TM gap above band 2 of a rectangular photonic crystal of round rods, with plane group p2mg

Light in the plane of an infinite crystal obeys −∇²E = (2πν)² εE, for the field perpendicular to the plane, where ν is 1 over the vacuum wavelength. The cell is spanned by perpendicular vectors of lengths 1 and 0.8. With centres in fractional coordinates, ε = 9 in discs of radius 0.09 centred at (1/4, 0.8) and (3/4, 0.2); ε = 9 in discs of radius 0.06 centred at (1/4, 1/4) and (3/4, 3/4); and ε = 1 elsewhere. Bound max ν₂(k) and min ν₃(k) over the Brillouin zone.

Bounds, including that on |k|, are rounded outwards (lower ones down, upper ones up). So are the percentages that bound gap/midgap, which come from the printed bounds on ν.

Wave vectors are listed in the reciprocal basis, so exp(2πi G·r) is periodic for integers G = (h, j), and |G|² = h² + 1.5625j². The discs fill f = 2×π×0.09²/0.8 ≈ 0.06362 and 2×π×0.06²/0.8 ≈ 0.02827 of the cell. So ε has mean 1.735 and Fourier coefficients 8 × Σ f F S, where F = 2J₁(x)/x at x = 2π|G| × radius, and S is the mean of exp(−2πi G·r) over the centres. These are the first few, with each entry calculated from unrounded values:

G | G² | x | F | S | coefficient
(1, 0) | 1 | 0.57, 0.38 | 0.961, 0.982 | 0, 0 | 0
(0, 1) | 1.5625 | 0.71, 0.47 | 0.939, 0.972 | 0.309, 0 | 0.148
(1, 1) | 2.5625 | 0.91, 0.60 | 0.901, 0.955 | 0.951, −1 | 0.220
(2, 0) | 4 | 1.13, 0.75 | 0.848, 0.931 | −1, −1 | −0.642
(2, 1) | 5.5625 | 1.33, 0.89 | 0.794, 0.904 | −0.309, 0 | −0.125
(0, 2) | 6.25 | 1.41, 0.94 | 0.770, 0.893 | −0.809, −1 | −0.519
(1, 2) | 7.25 | 1.52, 1.02 | 0.737, 0.877 | 0.588, 0 | 0.220

Write [g] for a function's matrix in the kept plane waves. Ritz's method, with [ε], gives upper bounds. By Cauchy–Schwarz, multiplication by a positive g is at least the operator that is [1/g]⁻¹ on those waves and 0 on the rest. Apply that to g = c − ε, with a constant c > 9. The omitted waves then decouple and see ε = c. So replacing [ε] by c − [1/g]⁻¹ gives lower bounds, so long as each omitted wave has |k + G|² ≥ cν².

Symmetry and time reversal leave 1/4 of the zone, a quadrilateral with corners Γ = (0, 0), X = (1/2, 0), Y = (0, 1/2) and S = (1/2, 1/2). There |k| ≤ 0.801, so c = (least omitted |G| − 0.801)²/0.83², rounded down, serves up to ν = 0.83. Where a coarse search puts the edges:

waves | next G² | c | ν₂ at (0, 1/8) | ν₃ at (3/8, 1/2) | time
15 | 6.25 | 4.19 | ≤ 0.622, no lower bound | ≤ 0.648, no lower bound | 4 ms
47 | 18.0625 | 17.2 | [0.563, 0.593] | [0.585, 0.632] | 11 ms
133 | 55.0625 | 63.6 | [0.5862, 0.5899] | [0.6215, 0.6255] | 46 ms
353 | 140.5625 | 177 | [0.58879, 0.58951] | [0.62407, 0.62500] | 0.5 s

With 353 waves, the symmetry points and corners have:

k | vacuum ν² | ν₂ | ν₃
Γ | 0, 1 (×2) | [0.586, 0.588] | [0.779, 0.781]
X | 1/4 (×2), 29/16 (×4) | [0.368, 0.369] | [0.778, 0.780]
Y | 0.39 (×2), 1.39 (×4) | [0.470, 0.472] | [0.685, 0.687]
S | 0.64 (×4) | [0.520, 0.522] | [0.626, 0.628]

The quadratic form is convex in k. So on a triangle, the top Ritz value in the centre's two lowest states is greatest at a corner, and bounds ν₂ from above. Five triangles give ν₂ ≤ 0.6359:

corners | its ν there
Γ, Y, (1/4, 1/4) | 0.6359, 0.5943, 0.5745
Γ, (1/4, 0), (1/4, 1/4) | 0.6204, 0.5296, 0.5543
(1/4, 0), X, (1/4, 1/4) | 0.5241, 0.3837, 0.5620
(1/4, 1/4), Y, S | 0.6164, 0.5061, 0.5748
(1/4, 1/4), X, S | 0.5627, 0.3847, 0.5750

For ν₃, take the lower-bound form, replace it by its tangent in k at the centre, and add a large penalty, of rank two, on its own two lowest states there. The least eigenvalue is then at most ν₃², and concave in k, so it's least at a corner. Five triangles give ν₃ ≥ 0.5565:

corners | its ν there
Γ, Y, (1/4, 1/4) | 0.7434, 0.5610, 0.6734
Γ, X, (1/4, 1/4) | 0.7606, 0.7530, 0.6763
(1/4, 1/4), Y, S | 0.6266, 0.6504, 0.5565
(1/4, 1/4), X, (1/2, 1/4) | 0.6738, 0.7668, 0.7132
(1/4, 1/4), (1/2, 1/4), S | 0.6787, 0.7075, 0.5747

Now bisect the worst cell repeatedly, each half keeping its parent's bound if that is better.

triangles | max ν₂ ≤ | min ν₃ ≥ | gap/midgap ≥ | time
2 + 2 | 0.6997 | 0.4956 | not proved | 0.2 s
5 + 5 | 0.6359 | 0.5565 | not proved | 0.6 s
20 + 20 | 0.5957 | 0.6173 | 3.5% | 2.4 s
80 + 80 | 0.5902 | 0.6197 | 4.8% | 10 s

So 0.5902 < ν < 0.6197 has no TM mode. Conversely ν₂ ≥ 0.5893 at (0, 3/16) and ν₃ ≤ 0.6208 at (7/16, 1/2), which encloses both edges and limits the ratio to 5.3%. Before rounding, the cutoff's uncertainty in those two levels makes up 92% of the enclosures' combined width. Those two Ritz states hold 81% and 51% of their electric energy where ε = 9.

TE modes fill this gap: band 2 runs from below 0.464 at X to above 0.829 at Γ.

With 147 waves and other sizes:

radius | max ν₂ | min ν₃
0.075, 0.045 | [0.647, 0.654] | [0.679, 0.687]
0.085, 0.055 | [0.603, 0.610] | [0.636, 0.643]
0.095, 0.065 | [0.566, 0.573] | [0.595, 0.601]
0.105, 0.075 | [0.536, 0.542] | [0.556, 0.562]